22 spin-polarized electrons in a two-dimensional parabolic dot

N = 22 spin-polarized electrons have H = Σ½(pᵢ² + rᵢ²) + ΣV(rᵢⱼ) on ℝ², in oscillator units, with V = 1/r for each of 231 pair distances r. The ratio of the oscillator length to the effective Bohr radius is thus 1. E is the ground-state energy.

Bounds are rounded outwards (lower ones down, upper ones up), and the constants in the Onsager bound in the safe direction. Gaps come from the printed numbers.

Filling shells gives 1 × 1 + 2 × 2 + 3 × 3 + 4 × 4 + 5 × 5 + 6 × 6 + 1 × 7 = 98 for V = 0, of which 97 is internal. Keeping fractions x of the internal kinetic energy and y of the trap leaves 97√(xy).

Tangent: convexity in r² gives 1/r ≥ 3/(2 × 3.6) − r²/(2 × 3.6³). Over 231 pairs that uses 22 × 1/3.6³ = 0.47154 of the trap, so E ≥ 1 + 97√0.52846 + 346.5/3.6, at least 167.76.

Pairs: give them 0.05 of the kinetic energy and 0.51 of the trap, as 0.1p²/22 + 0.51r²/44 + 1/r each. Its levels are certified to be at least 0.4406 in odd states. So E ≥ 1 + 97√(0.95 × 0.49) + 231 × 0.4406 ≥ 168.95. Giving them everything, as Hall and Post do, yields 145.51.

Onsager: centre a countercharge 22 on the centre of mass, ρ = 0, with surface density ∝ √(4.65² − ρ²). In the plane its potential is at least 16.5π(1 − ρ²/43.245)/4.65, and its self-energy is 145.2π/4.65. Spreading each electron on a sphere of radius 4.65/√66 costs at most √66/4.65. As field energy is positive, ΣV + 0.51556 × ½Σρᵢ² ≥ 1 × (147.148 − 38.437) up to rounding, so E ≥ 1 + 97√0.48444 + 108.711, at least 177.22.

From above, average the C(7, 1) determinants of least quanta at internal frequency Ω. By relative quanta q, with 1/r in units of √(πΩ/2):
q | pairs | ⟨1/r⟩ | product
1 | 8833/128 | 1/2 | 34.504
3 | 9143/128 | 3/8 | 26.786
5 | 3321/64 | 5/16 | 16.216
7 | 1803/64 | 35/128 | 7.703
9 | 1245/128 | 63/256 | 2.394
11 | 99/128 | 231/1024 | 0.174
The sum is 87.777, so the energy is 1 + 48.5(Ω + 1/Ω) + 110.012√Ω, and Ω = 0.64 gives E ≤ 195.84.

Relative to the shift 195.84 − 98, the gaps are 29% for the tangent, 27% for pairs and 19% for Onsager, so 177.22 ≤ E ≤ 195.84.

For other N:
N | free | tangent point | tangent bound | radius | Onsager | Ω | upper
11 | 35 | 3 | 54.67 | 4 | 54.19 | 0.7 | 61.65
21 | 91 | 3.55 | 155.29 | 4.6 | 163.40 | 0.65 | 180.87
23 | 105 | 3.65 | 180.47 | 4.7 | 191.37 | 0.64 | 211.12
44 | 276 | 4.35 | 514.82 | 5.55 | 575.58 | 0.59 | 620.45